Bound states of a waveguide link with two leads

· · · · · ↑ · · ·
· · A · B C D · ·
· · E F G · · · ·
· H I · J K · · ·
L M N · · O P Q R
· · · · · · S · ↓

The lettered columns are 2, 2, 2, 3, 3, 3, 3, 3 and 2 wide, and the rows, from the top, 3, 3, 2, 2 and 3 high. Each arrow continues its row or column to infinity. With hard walls, bound the eigenvalues λₙ of −∇² below the continuum.

Bounds are rounded outwards (lower ones down, upper ones up). Gaps and binding energies come from the printed numbers.

The leads are 2 and 3 wide, so the continuum's edge is π²/9 = 1.096623. Hersch's method gives each shared border its own number p, and adds p∫ψ² over that border to the energy on one side and −p∫ψ² on the other, which changes nothing in total. Each piece then separates into intervals with these Robin coefficients at their ends (∞ at walls), and λ₁ is at least the lowest piece's level. The table gives each interval's two coefficients and its ground state, with rounded constants and coordinates measured within the piece, and adds up the exact levels, each rounded down.

piece | x ends: ground state | y ends: ground state | level ≥
A | (∞, ∞): sin(πx/2) | (−1.3, ∞): sinh(1.30(3−y)) | 2.467 − 1.688 = 0.779
B | (∞, 0.1): sin(0.580x) | (0, ∞): cos(πy/6) | 0.336 + 0.274 = 0.610
C | (−0.1, 0.7): sin(0.282(3−x) + 0.38) | (∞, 0.67): sin(0.764y) | 0.079 + 0.583 = 0.662
D | (−0.7, ∞): sinh(0.676(3−x)) | (∞, ∞): sin(πy/3) | −0.458 + 1.096 = 0.638
E | (∞, −0.3): sin(0.526x) | (0.7, 1.3): sin(0.645(3−y) + 0.46) | 0.277 + 0.416 = 0.693
F | (0.3, −0.6): cosh(0.611x + 0.54) | (∞, ∞): sin(πy/3) | −0.373 + 1.096 = 0.723
G | (0.6, ∞): sin(0.749(3−x)) | (0.4, 0): cos(0.306(3−y)) | 0.560 + 0.093 = 0.653
H | (∞, −0.7): sinh(0.570x) | (0.4, ∞): sin(0.979(2−y)) | −0.326 + 0.959 = 0.633
I | (0.7, ∞): sin(1.07(2−x)) | (0.3, −0.7): cosh(0.732y + 0.44) | 1.153 − 0.536 = 0.617
J | (∞, 0.6): sin(0.749x) | (∞, −0.4): sin(0.380y) | 0.560 + 0.144 = 0.704
K | (−0.6, ∞): sinh(0.560(3−x)) | (0.4, ∞): sin(0.979(2−y)) | −0.314 + 0.959 = 0.645
L | (∞, −1.3): sinh(1.28x) | (∞, ∞): sin(πy/2) | −1.651 + 2.467 = 0.816
M | (1.3, 0.2): sin(0.685x + 0.48) | (∞, −0.4): sin(0.380y) | 0.469 + 0.144 = 0.613
N | (−0.2, ∞): sin(0.632(2−x)) | (∞, −0.3): sin(0.526y) | 0.399 + 0.277 = 0.676
O | (∞, 0.7): sin(0.770x) | (∞, −0.4): sin(0.380y) | 0.592 + 0.144 = 0.736
P | (−0.7, 1.3): sinh(0.693(3−x) + 0.59) | (0.7, ∞): sin(1.07(2−y)) | −0.481 + 1.153 = 0.672
Q | (−1.3, 0.9): cosh(1.30(3−x) + 0.85) | (∞, ∞): sin(πy/2) | −1.691 + 2.467 = 0.776
R | (−0.9, ∞): sinh(0.839(2−x)) | (1.35, ∞): sin(1.21(2−y)) | −0.705 + 1.454 = 0.749
S | (∞, ∞): sin(πx/3) | (∞, −0.7): sinh(0.676y) | 1.096 − 0.458 = 0.638

The lead at C, with p = −0.67, has π²/9 − 0.67² ≥ 0.647 and the lead at R, with p = −1.35, has π²/4 − 1.35² ≥ 0.644. So λ₁ ≥ 0.610.

Cutting off a lead 1.5 widths down with a Robin wall of coefficient κ leaves a tail that costs at least its threshold minus κ². So λₙ is at least the smaller of that and the cut region's n-th level, which finite elements bound by Lehmann–Goerisch. The same functions, with tails that decay at the rate κ, give upper bounds. Binding is the edge minus the upper bound.

n | widest lead's κ | lower | upper | binding/edge | gap/binding
1 | 0.5333 | 0.812041 | 0.812086 | 25.9% | 0.016%
2 | 0.4063 | 0.931427 | 0.931458 | 15.1% | 0.019%

Neumann cuts at the arrows' tails (Robin ones in narrower leads) leave level 3 at or above 1.111, so exactly two levels lie below the edge. The maps give the trial probabilities in percent (uncertified), with the sign of ψ, or ± where both signs matter.

n = 1, with 6% in the leads:
 ·  · <1  · 24 29  3  ·  ·
 ·  · <1  6 30  ·  ·  ·  ·
 · <1 <1  ·  2 <1  ·  ·  ·
<1 <1 <1  ·  · <1 <1 <1 <1
 ·  ·  ·  ·  ·  · <1  ·  ·

n = 2, with 12% in the leads:
  ·   ·  <1   ·  ±3 +32  +5   ·   ·
  ·   ·  −1 −11 −31   ·   ·   ·   ·
  ·  <1  <1   ·  −5  <1   ·   ·   ·
 <1  <1  <1   ·   ·  <1  <1  <1  <1
  ·   ·   ·   ·   ·   ·  <1   ·   ·